A quantum dot of 20 unit cubes in three layers

Layer 1:
A · · ·
B C D ·
E F G ·

Layer 2:
H · · ·
I J K L
M N O P

Layer 3:
· · · ·
Q R · ·
S T · ·

Layers are stacked along z, with x to the right and y up the page. Bound the lowest eigenvalue λ of the continuum −∇² in the union of A to T, with ψ = 0 on its surface. Which shared faces matter most to the lower bound?

Bounds are rounded outwards (lower ones down, upper ones up). Gaps and losses come from the printed bounds.

Enlarging the dot lowers λ, so the enclosing 4×3×3 box gives λ ≥ π²(1/16 + 1/9 + 1/9) ≥ 2.810. The ball of the same volume 20, with a radius just under 1.6839, lies lower too (Faber–Krahn), so λ ≥ π²/1.6839² ≥ 3.480. Along a wall-to-wall chord of length ℓ, the kinetic energy is at least π²/ℓ² per unit probability. Summed over the axis-parallel chords through a point, 1/ℓ² is 1/16 + 1/9 + 1/9 = 41/144 in I and M; 1/9 + 1/9 + 1/9 = 1/3 in B and E; 1/16 + 1/9 + 1/4 = 61/144 in J and N; 1/9 + 1/9 + 1/4 = 17/36 in C and F; 1/16 + 1/4 + 1/4 = 9/16 in K and O; 1/9 + 1/4 + 1/4 = 11/18 in D, G, Q, R, S and T; and no less in A, H, L and P. So λ ≥ 41π²/144 ≥ 2.810.

A plane section, which costs at least its own lowest level (certified separately), can replace two of the chords. Each cube then pays for its section and for the chord normal to it.

normal | sections and their lower bounds | a cheapest cube | λ ≥
x | ABEHIMQS 2.72; CFJNRT 3.56; DGKO 4.93; LP 12.33 | I: 2.72 + π²/16 | 3.33
y | BCDIJKLQR, EFGMNOPST 2.69; AH 12.33 | B: 2.69 + π²/9 | 3.78
z | HIJKLMNOP 3.04; ABCDEFG 3.47; QRST 4.93 | I: 3.04 + π²/9 | 4.13

The inscribed 3×2×2 box BCDEFGIJKMNO gives λ ≤ 11π²/18 ≤ 6.032. A better trial state mixes the normalized ground states of four boxes, each extended by zero: u₁ on BCDEFGIJKMNO (3×2×2, level 6.032), u₂ on BCEFIJMNQRST (2×2×3, level 6.032), u₃ on IJKLMNOP (4×2×1, level 12.96) and u₄ on ABEHIM (1×3×2, level 13.44). Where they overlap, (∫uᵢuⱼ, ∫∇uᵢ·∇uⱼ) is (0.656, 3.06) for u₁u₂; (0.534, 2.97) for u₁u₃; (0.290, 1.36) for u₁u₄; (0.429, 1.80) for u₂u₃; (0.394, 1.84) for u₂u₄; (0.116, 0.489) for u₃u₄. These are rounded to the safe side, and ψ = 10u₁ + 10u₂ + u₃ + u₄ has ∫ψ² ≥ 366.372 and ∫|∇ψ|² ≤ 2005.178, so λ ≤ 5.474.

Hersch's method gives each shared face its own number p, and adds p∫ψ² over that face to the energy on one side and −p∫ψ² on the other, which changes nothing in total. Each cube then separates into intervals with these Robin coefficients at their ends (∞ at walls), and λ is at least the lowest cube's level. The table gives each interval's two coefficients and its ground state, with rounded constants and coordinates measured within the cube, and adds up the exact levels, each rounded down.

cube | x ends: ground state | y | z | level ≥
A | (∞, ∞): sin(πx) | (−2.4, ∞): sinh(2.36(1−y)) | (∞, −0.7): sin(0.921z) | 9.86 − 5.56 + 0.84 = 5.14
B | (∞, −0.1): sin(1.50x) | (0.1, 2.4): sin(1.19(1−y) + 0.46) | (∞, −0.5): sin(1.17z) | 2.26 + 1.42 + 1.35 = 5.03
C | (0.1, 0.6): cos(0.782x − 0.13) | (0.1, ∞): sin(1.63(1−y)) | (∞, −0.4): sin(1.26z) | 0.61 + 2.66 + 1.59 = 4.86
D | (−0.6, ∞): sin(1.05(1−x)) | (0, ∞): cos(πy/2) | (∞, −0.5): sin(1.17z) | 1.10 + 2.46 + 1.35 = 4.91
E | (∞, −0.5): sin(1.17x) | (∞, −0.1): sin(1.50y) | (∞, −0.5): sin(1.17z) | 1.35 + 2.26 + 1.35 = 4.96
F | (0.5, 0.6): cos(1.00x − 0.46) | (∞, −0.1): sin(1.50y) | (∞, −0.4): sin(1.26z) | 1.00 + 2.26 + 1.59 = 4.85
G | (−0.6, ∞): sin(1.05(1−x)) | (∞, 0): sin(πy/2) | (∞, −0.5): sin(1.17z) | 1.10 + 2.46 + 1.35 = 4.91
H | (∞, ∞): sin(πx) | (−2.9, ∞): sinh(2.88(1−y)) | (0.7, ∞): sin(1.92(1−z)) | 9.86 − 8.31 + 3.68 = 5.23
I | (∞, −0.1): sin(1.50x) | (0, 2.9): cos(1.18y) | (0.5, 0.9): cos(1.11z − 0.42) | 2.26 + 1.40 + 1.22 = 4.88
J | (0.1, 1.1): cos(0.958x − 0.10) | (0.1, ∞): sin(1.63(1−y)) | (0.4, 1.2): cos(1.14z − 0.34) | 0.91 + 2.66 + 1.31 = 4.88
K | (−1.1, 2.7): sinh(0.955(1−x) + 0.37) | (0, ∞): cos(πy/2) | (0.5, ∞): sin(1.84(1−z)) | −0.92 + 2.46 + 3.37 = 4.91
L | (−2.7, ∞): sinh(2.67(1−x)) | (0, ∞): cos(πy/2) | (∞, ∞): sin(πz) | −7.16 + 2.46 + 9.86 = 5.16
M | (∞, −0.5): sin(1.17x) | (∞, 0): sin(πy/2) | (0.5, 0.7): cos(1.04z − 0.45) | 1.35 + 2.46 + 1.08 = 4.89
N | (0.5, 1.1): cos(1.16x − 0.41) | (∞, −0.1): sin(1.50y) | (0.4, 1.1): cos(1.12z − 0.34) | 1.35 + 2.26 + 1.25 = 4.86
O | (−1.1, 2.7): sinh(0.955(1−x) + 0.37) | (∞, 0): sin(πy/2) | (0.5, ∞): sin(1.84(1−z)) | −0.92 + 2.46 + 3.37 = 4.91
P | (−2.7, ∞): sinh(2.67(1−x)) | (∞, 0): sin(πy/2) | (∞, ∞): sin(πz) | −7.16 + 2.46 + 9.86 = 5.16
Q | (∞, −0.2): sin(1.43x) | (0.1, ∞): sin(1.63(1−y)) | (−0.9, ∞): sin(0.542(1−z)) | 2.05 + 2.66 + 0.29 = 5.00
R | (0.2, ∞): sin(1.69(1−x)) | (0.1, ∞): sin(1.63(1−y)) | (−1.2, ∞): sinh(0.790(1−z)) | 2.85 + 2.66 − 0.63 = 4.88
S | (∞, −0.3): sin(1.35x) | (∞, −0.1): sin(1.50y) | (−0.7, ∞): sin(0.921(1−z)) | 1.82 + 2.26 + 0.84 = 4.92
T | (0.3, ∞): sin(1.74(1−x)) | (∞, −0.1): sin(1.50y) | (−1.1, ∞): sinh(0.553(1−z)) | 3.03 + 2.26 − 0.31 = 4.98

Hence λ ≥ 4.85, set by F, which beats the planes' 4.13. Subdividing tightens this. Each row below uses the optimal p on its grid for the lower bound, and Rayleigh–Ritz with piecewise triquadratic functions for the upper one. Graded parts grow as 1:3:5 from both ends.

parts per side | numbers p | functions | lower | upper | gap/upper | time
1 | 34 | 75 | 4.91 | 5.15 | 4.7% | 8 ms
2 equal | 376 | 903 | 4.98 | 5.10 | 2.4% | 40 ms
4 equal | 3424 | 8655 | 5.031 | 5.086 | 1.1% | 0.8 s
4 graded | 3424 | 8655 | 5.043 | 5.083 | 0.79% | 0.7 s
6 graded | 12024 | 30935 | 5.060 | 5.080 | 0.39% | 9.4 s

The undivided cubes give 4.910 with optimal p. Here one face at a time is held at p = 0, a plain Neumann cut, and the others are re-optimized.

face | size of its best p | λ ≥ | loss
H–I | 2.96 | 4.734 | 0.176
J–R | 1.21 | 4.773 | 0.137
N–T | 1.19 | 4.784 | 0.126
N–O | 1.13 | 4.789 | 0.121
J–K | 1.11 | 4.795 | 0.115
A–B | 2.44 | 4.855 | 0.055
I–Q | 0.88 | 4.859 | 0.051
C–J | 0.40 | 4.879 | 0.031
M–N | 0.42 | 4.879 | 0.031
F–N | 0.40 | 4.881 | 0.029
K–L or O–P | 2.75 | 4.882 | 0.028
B–I | 0.49 | 4.887 | 0.023
M–S | 0.64 | 4.889 | 0.021
F–G | 0.60 | 4.890 | 0.020

No other face costs more than the last row.